H₄³⁺ as two crossed pairs: a lower bound from the local energy of a combination of Slater functions

An electron moves around these fixed nuclei, with positions (x, y, z) in bohr:
  1: charge 1 at (0.6, 0, 0.72)
  2: charge 1 at (0, 0.6, −0.72)
  3: charge 1 at (0, −0.6, −0.72)
  4: charge 1 at (−0.6, 0, 0.72)
E is the ground-state energy. In atomic units, without the constant repulsion between the nuclei, H = −∇²/2 + V, where V is the sum over the nuclei of −(charge)/(distance from the nucleus). Write Δ for ∇².
A variational calculation with many Gaussians gives E ≈ −2.8394 (computed). The task is to prove a lower bound without a basis set.

Terms that are alike share a coefficient, and are written as sums:
  Σ is over all the nuclei
  Σ_K is over the pairs (1, 4) and (2, 3), 1.2 apart
  Σ_L is over the pairs (1, 2), (1, 3), (2, 4) and (3, 4), 1.7 apart
  Σ_T is over the triples (1, 2, 3), (2, 1, 4), (3, 1, 4) and (4, 2, 3)
Inside a sum, a, b and d are the electron's distances from the first, second and third nucleus. So |∇a| = 1 and Δa = 2/a, and c = ∇a·∇b is the cosine of the angle between the directions to the two nuclei. Also r² = x² + y² + z².

For a positive function P, which may have cusps but no kink across a surface, the local energy of φ = P is
  W = Hφ/φ = V − ΔP/(2P).
For any state ψ, integration by parts gives ⟨ψ|H − W|ψ⟩ = ∫|∇ψ − ψ∇φ/φ|²/2 ≥ 0, so E ≥ inf W (Barta's inequality). If P is a linear combination of fixed functions, W ≥ a given bound is one linear constraint on the coefficients for each point, so the best bound comes from linear programs, and needs no integrals. Only a few constraints are active. Adding a multiple of f to P changes W at the rate ((V − W)f − Δf/2)/P. The sum of these rates, weighted by the active constraints' Lagrange multipliers, is the rate at which the best bound starts to change, so it gives the coefficient's sign. The exception is an f that outgrows P far away, as a negative coefficient would then make P negative. Limits are for ε → 0⁺. Where W diverges, the constraint is that its leading coefficient is not negative, and the rates are those of that coefficient. The rates use the printed coefficients. Multipliers and optimized values are only computed. The multipliers add up to 1, apart from those where W diverges, and negligible ones are left out. “Proved” means that P > 0 and W ≥ the bound were verified for all configurations by interval arithmetic on boxes, with 1/r as a coordinate far away, and with each pole bounded through its coefficient. Proved bounds are rounded down, and the gaps and their percentages come from the bounds and E as printed.

Far away, W tends to −k²/2 if P falls off as exp(−kr), so the bound can only approach E if k ≤ √(−2E) ≈ 2.38. Start with equal orbitals on all the nuclei, P = Σ(exp(−2a)). At a nucleus, W has a pole with coefficient 2/P minus the charge. For one nucleus of each kind:
  nucleus 1: P ≈ 1.161, coefficient 0.723
No pole is negative, and E ≥ −4.14 is proved, which leaves a gap of 1.3 to the computed E. W is lowest at (0, 0, 0), 0.94 from nuclei 1, 2, 3 and 4, which is constraint (1).

Each new term comes from a scan of simple ones, with exponents and constants sized from the variational calculation. Every candidate in turn is added, with all the coefficients roughly optimized, and is set aside if that fails or makes them very large. One of the rest is picked by how close its bound comes to the computed E, with a penalty for a long formula. The other candidates shown are sampled afterwards, favouring those that gain, but leaving out any that beat it or nearly tie. Pairs of the candidates shown are tried too, though some may be skipped. A pair is kept only if it looks clearly better than those tried that include the term picked and have no tiny coefficient. The search also tries dropping a term that it added earlier. These tries are reported only when they are adopted.

Round 1. About 50 candidates are tried for a term βf, including these:
  f = Σ_K((a + b)² exp(−a − b)), Δf = Σ_K((4(a + b)/a − 2(a + b)²/a + 4(a + b)/b − 2(a + b)²/b + 4(1 + c) − 8(1 + c)(a + b) + 2(1 + c)(a + b)²) exp(−a − b)). It outgrows P far away, so β ≥ 0.
  f = Σ_L(b² exp(−2a) + a² exp(−2b)), Δf = Σ_L((6 − 4b²/a + 4b² − 8bc) exp(−2a) + (6 − 4a²/b + 4a² − 8ac) exp(−2b)). It outgrows P far away, so β ≥ 0.
  f = Σ_K(exp(−2a − b) + exp(−a − 2b)), Δf = Σ_K((−4/a − 2/b + 5 + 4c) exp(−2a − b) + (−2/a − 4/b + 5 + 4c) exp(−a − 2b)).
  f = Σ_L(exp(−a − b)/(a + b)), Δf = Σ_L((−2/(a(a + b)) − 2/(b(a + b)) + 2(1 + c)/(a + b) − 2/(a(a + b)²) − 2/(b(a + b)²) + 4(1 + c)/(a + b)² + 4(1 + c)/(a + b)³) exp(−a − b)).
  f = Σ_L((a + b)² exp(−a − b)), Δf = Σ_L((4(a + b)/a − 2(a + b)²/a + 4(a + b)/b − 2(a + b)²/b + 4(1 + c) − 8(1 + c)(a + b) + 2(1 + c)(a + b)²) exp(−a − b)). It outgrows P far away, so β ≥ 0.
  f = Σ_L((a − b) exp(−2a) + (b − a) exp(−2b)), Δf = Σ_L((2/a − 2/b − 8 + 4b/a + 4a − 4b + 4c) exp(−2a) + (−2/a + 2/b − 8 + 4a/b − 4a + 4b + 4c) exp(−2b)).
With all the coefficients optimized again:
  f | rate at (1) | best β | bound
  Σ_K((a + b)² exp(−a − b)) | 0.68 | 0.16 | −4.05
  Σ_L(b² exp(−2a) + a² exp(−2b)) | −10 | no gain (meaning under about 1% of what is left to gain)
  Σ_K(exp(−2a − b) + exp(−a − 2b)) | 0.081 | 2.4 | −4.04
  Σ_L(exp(−a − b)/(a + b)) | 1.1 | 1.2 | −3.56
  Σ_L((a + b)² exp(−a − b)) | −0.16 | no gain
  Σ_L((a − b) exp(−2a) + (b − a) exp(−2b)) | 6.4 | 0.16 | −3.26
Keep Σ_L((a − b) exp(−2a) + (b − a) exp(−2b)), so that P = Σ(exp(−2a)) + β Σ_L((a − b) exp(−2a) + (b − a) exp(−2b)).
With β = 0.15, E ≥ −3.27 is proved, which leaves a gap of 0.43.

Round 2. About 50 candidates are tried for a term γf, including these:
  f = Σ_K(exp(−2b)/(3 + a) + exp(−2a)/(3 + b)), Δf = Σ_K((−4/(a(3 + b)) + 4/(3 + b) − 2/(b(3 + b)²) + 4c/(3 + b)² + 2/(3 + b)³) exp(−2a) + (−4/(b(3 + a)) + 4/(3 + a) − 2/(a(3 + a)²) + 4c/(3 + a)² + 2/(3 + a)³) exp(−2b)).
  f = Σ_K(exp(−2a − b) + exp(−a − 2b)).
  f = Σ_T((a + b + d) exp(−0.67a − 0.67b − 0.67d)).
  f = Σ_K(exp(−2b)/(1 + a) + exp(−2a)/(1 + b)), Δf = Σ_K((−4/(a(1 + b)) + 4/(1 + b) − 2/(b(1 + b)²) + 4c/(1 + b)² + 2/(1 + b)³) exp(−2a) + (−4/(b(1 + a)) + 4/(1 + a) − 2/(a(1 + a)²) + 4c/(1 + a)² + 2/(1 + a)³) exp(−2b)).
With all the coefficients optimized again:
  f | best γ | bound
  Σ_K(exp(−2b)/(3 + a) + exp(−2a)/(3 + b)) | 1.1 | −3.15
  Σ_K(exp(−2a − b) + exp(−a − 2b)) | 0.061 | −3.16
  Σ_T((a + b + d) exp(−0.67a − 0.67b − 0.67d)) | no gain
  Σ_K(exp(−2b)/(1 + a) + exp(−2a)/(1 + b)) | 0.093 | −3.16
Keep Σ_K(exp(−2b)/(3 + a) + exp(−2a)/(3 + b)), so that P = Σ(exp(−2a)) + β Σ_L((a − b) exp(−2a) + (b − a) exp(−2b)) + γ Σ_K(exp(−2b)/(3 + a) + exp(−2a)/(3 + b)).
With γ = 1 and β = 0.189, E ≥ −3.16 is proved, which leaves a gap of 0.32.
At the optimum, the active constraints are:
  (1) (0, 0, 0), 0.94 from nuclei 1, 2, 3 and 4: multiplier 0.77
  (2) (0, 0.7, −1), 0.30 from nucleus 2: multiplier 0.23

Round 3. So far k = 2. Try other values in P = Σ(exp(−ka)) + β Σ_L((a − b) exp(−ka) + (b − a) exp(−kb)) + γ Σ_K(exp(−kb)/(3 + a) + exp(−ka)/(3 + b)), optimizing the coefficients for each:
  k = 1.7: −3.25
  k = 1.9: −3.16
  k = 2: −3.15
  k = 2.2: −3.22
  k = 2.3: −3.33
So k stays at 2.

Round 4. About 45 candidates are tried for a term δf, including these:
  f = Σ_K(exp(−a − b)/(a + b)), Δf = Σ_K((−2/(a(a + b)) − 2/(b(a + b)) + 2(1 + c)/(a + b) − 2/(a(a + b)²) − 2/(b(a + b)²) + 4(1 + c)/(a + b)² + 4(1 + c)/(a + b)³) exp(−a − b)).
  f = exp(−3√(3 + r²)), Δf = (9r²/(3 + r²) + 3r²/((3 + r²)√(3 + r²)) − 9/√(3 + r²)) exp(−3√(3 + r²)).
  f = exp(−2√(1 + r²)), Δf = (4r²/(1 + r²) + 2r²/((1 + r²)√(1 + r²)) − 6/√(1 + r²)) exp(−2√(1 + r²)).
  f = Σ_L(ab exp(−a − b)), Δf = Σ_L((2a/b + 2b/a − 4a − 4b + 2c + 2ab − 2ac − 2bc + 2abc) exp(−a − b)). It outgrows P far away, so δ ≥ 0.
  f = Σ_K(ab exp(−a − b)), Δf = Σ_K((2a/b + 2b/a − 4a − 4b + 2c + 2ab − 2ac − 2bc + 2abc) exp(−a − b)). It outgrows P far away, so δ ≥ 0.
  f = Σ_T((a + b + d) exp(−0.67a − 0.67b − 0.67d)).
With all the coefficients optimized again:
  f | rates at (1), (2) | weighted sum | best δ | bound
  Σ_K(exp(−a − b)/(a + b)) | −0.20, −0.018 | −0.16 | −0.57 | −3.11
  exp(−3√(3 + r²)) | 0.011, −0.0059 | 0.0071 | 120 | −2.99
  exp(−2√(1 + r²)) | 0.33, −0.15 | 0.22 | 23 | −2.95
  Σ_L(ab exp(−a − b)) | −0.086, −2.0 | −0.53 | no gain
  Σ_K(ab exp(−a − b)) | −0.044, −1.3 | −0.33 | no gain
  Σ_T((a + b + d) exp(−0.67a − 0.67b − 0.67d)) | −0.21, −1.6 | −0.53 | −0.0098 | −3.14
Keep exp(−2√(1 + r²)), so that P = Σ(exp(−2a)) + β Σ_L((a − b) exp(−2a) + (b − a) exp(−2b)) + γ Σ_K(exp(−2b)/(3 + a) + exp(−2a)/(3 + b)) + δ exp(−2√(1 + r²)).
With δ = 20, γ = 17 and β = 0.4, E ≥ −2.955 is proved, which leaves a gap of 0.12.
At the optimum, the active constraints are:
  (1) (0.6, 0, −1.2), 0.97 from nuclei 2 and 3: multiplier 0.84
  (2) (0, 1, −0.4), 0.51 from nucleus 2: multiplier 0.1
  (3) (1, 0, 1.1), 0.55 from nucleus 1: multiplier 0.06

Round 5. About 45 candidates are tried for a term ηf, including these:
  f = Σ_K(b exp(−2a) + a exp(−2b)), Δf = Σ_K((2/b − 4b/a + 4b − 4c) exp(−2a) + (2/a − 4a/b + 4a − 4c) exp(−2b)). It outgrows P far away, so η ≥ 0.
  f = Σ_L((a + b)² exp(−a − b)). It outgrows P far away, so η ≥ 0.
  f = Σ_L((a + b) exp(−a − b)), Δf = Σ_L((2/a + 2/b − 8 − 2a/b − 2b/a + 2a + 2b − 4c + 2ac + 2bc) exp(−a − b)). It outgrows P far away, so η ≥ 0.
  f = Σ_K(ab exp(−1.5a − 1.5b)), Δf = Σ_K((2a/b + 2b/a − 6a − 6b + 2c + 4.5ab − 3ac − 3bc + 4.5abc) exp(−1.5a − 1.5b)).
  f = Σ_L(exp(−a − b)/(a + b)).
  f = Σ_L(exp(−2a − b) + exp(−a − 2b)), Δf = Σ_L((−4/a − 2/b + 5 + 4c) exp(−2a − b) + (−2/a − 4/b + 5 + 4c) exp(−a − 2b)).
With all the coefficients optimized again:
  f | rates at (1), (2), (3) | weighted sum | best η | bound
  Σ_K(b exp(−2a) + a exp(−2b)) | −0.090, 0.28, 0.48 | −0.019 | no gain
  Σ_L((a + b)² exp(−a − b)) | 0.50, −0.17, 0.27 | 0.42 | 0.052 | −2.941
  Σ_L((a + b) exp(−a − b)) | 0.11, 0.026, 0.062 | 0.099 | 0.35 | −2.928
  Σ_K(ab exp(−1.5a − 1.5b)) | 0.038, 0.0035, 0.016 | 0.033 | 2.0 | −2.900
  Σ_L(exp(−a − b)/(a + b)) | −0.030, 0.00050, −0.038 | −0.027 | −0.55 | −2.927
  Σ_L(exp(−2a − b) + exp(−a − 2b)) | −0.060, 0.021, −0.057 | −0.052 | −0.35 | −2.914
Keep Σ_K(ab exp(−1.5a − 1.5b)), so that P = Σ(exp(−2a)) + β Σ_L((a − b) exp(−2a) + (b − a) exp(−2b)) + γ Σ_K(exp(−2b)/(3 + a) + exp(−2a)/(3 + b)) + δ exp(−2√(1 + r²)) + η Σ_K(ab exp(−1.5a − 1.5b)).
With η = 2, δ = 7, γ = 8 and β = 0.27, E ≥ −2.902 is proved, which leaves a gap of 0.063.
At the optimum, the active constraints are:
  (1) (0.4, 0.5, 0.5), 0.58 from nucleus 1: multiplier 0.86
  (2) (0, 0.77, −0.96), 0.29 from nucleus 2: multiplier 0.14

Round 6. About 40 candidates are tried for a term ζf, including these:
  f = exp(−3√(3 + r²)).
  f = Σ_K((a − b)² exp(−a − b)), Δf = Σ_K((4(a − b)/a − 2(a − b)²/a − 4(a − b)/b − 2(a − b)²/b + 4(1 − c) + 2(1 + c)(a − b)²) exp(−a − b)).
  f = Σ(a³ exp(−2a)), Δf = Σ((12a − 16a² + 4a³) exp(−2a)). It outgrows P far away, so ζ ≥ 0.
  f = Σ_L(exp(−a − b)/(a + b)).
One more from the sample is left out, because its weighted sum of rates is unreliable.
With all the coefficients optimized again:
  f | rates at (1), (2) | weighted sum | best ζ | bound
  exp(−3√(3 + r²)) | 0.00052, −0.0018 | 0.00020 | 110 | −2.874
  Σ_K((a − b)² exp(−a − b)) | −0.071, 0.57 | 0.019 | 1.3 | −2.897
  Σ(a³ exp(−2a)) | −0.33, −0.81 | −0.40 | no gain
  Σ_L(exp(−a − b)/(a + b)) | 0.0154, −0.0962 | −0.00022 | no gain
Keep exp(−3√(3 + r²)), so that P = Σ(exp(−2a)) + β Σ_L((a − b) exp(−2a) + (b − a) exp(−2b)) + γ Σ_K(exp(−2b)/(3 + a) + exp(−2a)/(3 + b)) + δ exp(−2√(1 + r²)) + η Σ_K(ab exp(−1.5a − 1.5b)) + ζ exp(−3√(3 + r²)).
With ζ = 120, η = 1.6, δ = 3, γ = 8.2 and β = 0.267, E ≥ −2.876 is proved, which leaves a gap of 0.037.

In all, P = Σ(exp(−2a)) + 0.267 Σ_L((a − b) exp(−2a) + (b − a) exp(−2b)) + 8.2 Σ_K(exp(−2b)/(3 + a) + exp(−2a)/(3 + b)) + 3 exp(−2√(1 + r²)) + 1.6 Σ_K(ab exp(−1.5a − 1.5b)) + 120 exp(−3√(3 + r²))
gives E ≥ −2.876. The gap is 1.3% of the binding energy, −E.